The low levels of He₂H₃⁶⁺ as a piece of the body-centred cubic lattice

Nuclei 1–5, of charges 2, 1, 1, 1, 2, are fixed at (0,0,1), (1,1,0), (1,1,2), (1,1,4) and (2,2,3), in units of 2/√3. An electron in ℝ³, at distances r₁, …, r₅ from them, has H = −½Δ − 2/r₁ − 1/r₂ − 1/r₃ − 1/r₄ − 2/r₅ in atomic units. Which levels lie below −2.10125, and in what order?

Bounds are rounded outwards (lower ones down, upper ones up). Gaps come from the printed bounds.

The point group C₂h makes the sites within {1,5} and {2,4} equivalent. Its 4 symmetry sectors are named here by a function that belongs to each, about the centroid, (s) being the invariant one. The second level of (s) is called 2(s). One s orbital on each of the 5 sites spans 3×(s) and 2×(z), and the 15 p orbitals span 4×(s), 6×(z), 3×(x−y) and 2×(x²−y²).

The table gives the distances Rᵢⱼ and, from their unrounded values, the potential of the other charges Zⱼ and ⟨H⟩ (rounded up) in each nucleus's own 1s orbital.
site | to 1 | to 2 | to 3 | to 4 | to 5 | Σ Zⱼ/Rᵢⱼ | 1s energy
1 | 0 | 2 | 2 | 3.83 | 4 | 1.76 | −3.75
2 | 2 | 0 | 2.31 | 4.62 | 3.83 | 2.17 | −2.60
3 | 2 | 2.31 | 0 | 2.31 | 2 | 2.87 | −3.22

By Birman–Schwinger, the levels below −(2.05)²/2 are as many as the eigenvalues above 2.05 of Σ ZᵢPᵢₙ/n, where Zᵢ is site i's charge and Pᵢₙ projects on its shell n of Sturmians (hydrogen orbitals with exponent 2.05) in the inner product of −½Δ + 2.10125. Past shell N, replacing 1/n by 0 can only lower that count, and by 1/(N+1) only raise it. The larger count is finite once 7/(N+1) < 2.05, from N = 3 on. Interval arithmetic gives these numbers of levels in each sector, and of states in all:
N | (s) | (z) | (x−y) | others | states | time
2 | ≥1 | ≥1 | ≥0 | ≥0 | ≥2 | 8 ms
3 | 1–7 | 1–6 | 0–2 | 0–2 | 2–17 | 20 ms
4 | 2–5 | 1–4 | 0–1 | 0–1 | 3–11 | 20 ms
6 | 3 | 2–3 | 1 | 0 | 6–7 | 50 ms
8 | 3 | 2 | 1 | 0 | 6 | 0.1 s
So exactly 6 states, not counting spin, lie below −2.10125.

Moving the exponent from 2.05 until a count changes encloses each level E.
level | N=4 (0.1 s) | N=8 (0.3 s) | N=12 (2.3 s) | functions | last gap/(−E)
1(s) | [−4.65, −3.18] | [−3.97, −3.71] | [−3.889, −3.804] | 910 | 2%
2(s) | [−3.28, −2.28] | [−3.07, −2.89] | [−3.023, −2.971] | 910 | 2%
3(s) | [−2.79, −1.66] | [−2.447, −2.357] | [−2.428, −2.406] | 910 | 0.9%
1(z) | [−4.64, −2.89] | [−3.92, −3.61] | [−3.83, −3.72] | 910 | 3%
2(z) | [−2.93, −2.09] | [−2.637, −2.560] | [−2.618, −2.597] | 910 | 0.8%
1(x−y) | [−2.39, −1.91] | [−2.267, −2.250] | [−2.2634, −2.2608] | 718 | 0.1%
Of 11 pairs of levels in different sectors, these columns order 4, 10 and 10. N = 12 proves (1(s), 1(z), overlapping) < 2(s) < 2(z) < 3(s) < 1(x−y).

The counts are also what Lehmann's method needs. If (H−λ)(H+2.10125) is negative on the span of m independent trial functions of a sector, the top m of its counted levels lie above λ. With Ritz's upper bounds, even-tempered s, p, d and f Gaussians of that symmetry give
1(s) in [−3.854641, −3.854593], 2(s) in [−3.002431, −3.002353] and 3(s) in [−2.41984, −2.41968] (275 functions, 7.6 s);
1(z) in [−3.787376, −3.787332] and 2(z) in [−2.609894, −2.609808] (260 functions, 7.2 s).
Taking the better of each pair of bounds, 1(s) < 1(z) < 2(s) < 2(z) < 3(s) < 1(x−y).

The first excitation, to 1(z), costs between 0.0672 and 0.0674.

With all lengths times 0.5, N = 12 gives 1(s) in [−6.097, −6.080], 1(z) in [−5.298, −5.266], 2(s) in [−3.467, −3.435], 2(z) in [−3.7995, −3.7921], 3(s) in [−3.053, −3.037] and 1(x−y) in [−3.3682, −3.3670]. So on the way 2(s) crosses 2(z) and 3(s) crosses 1(x−y).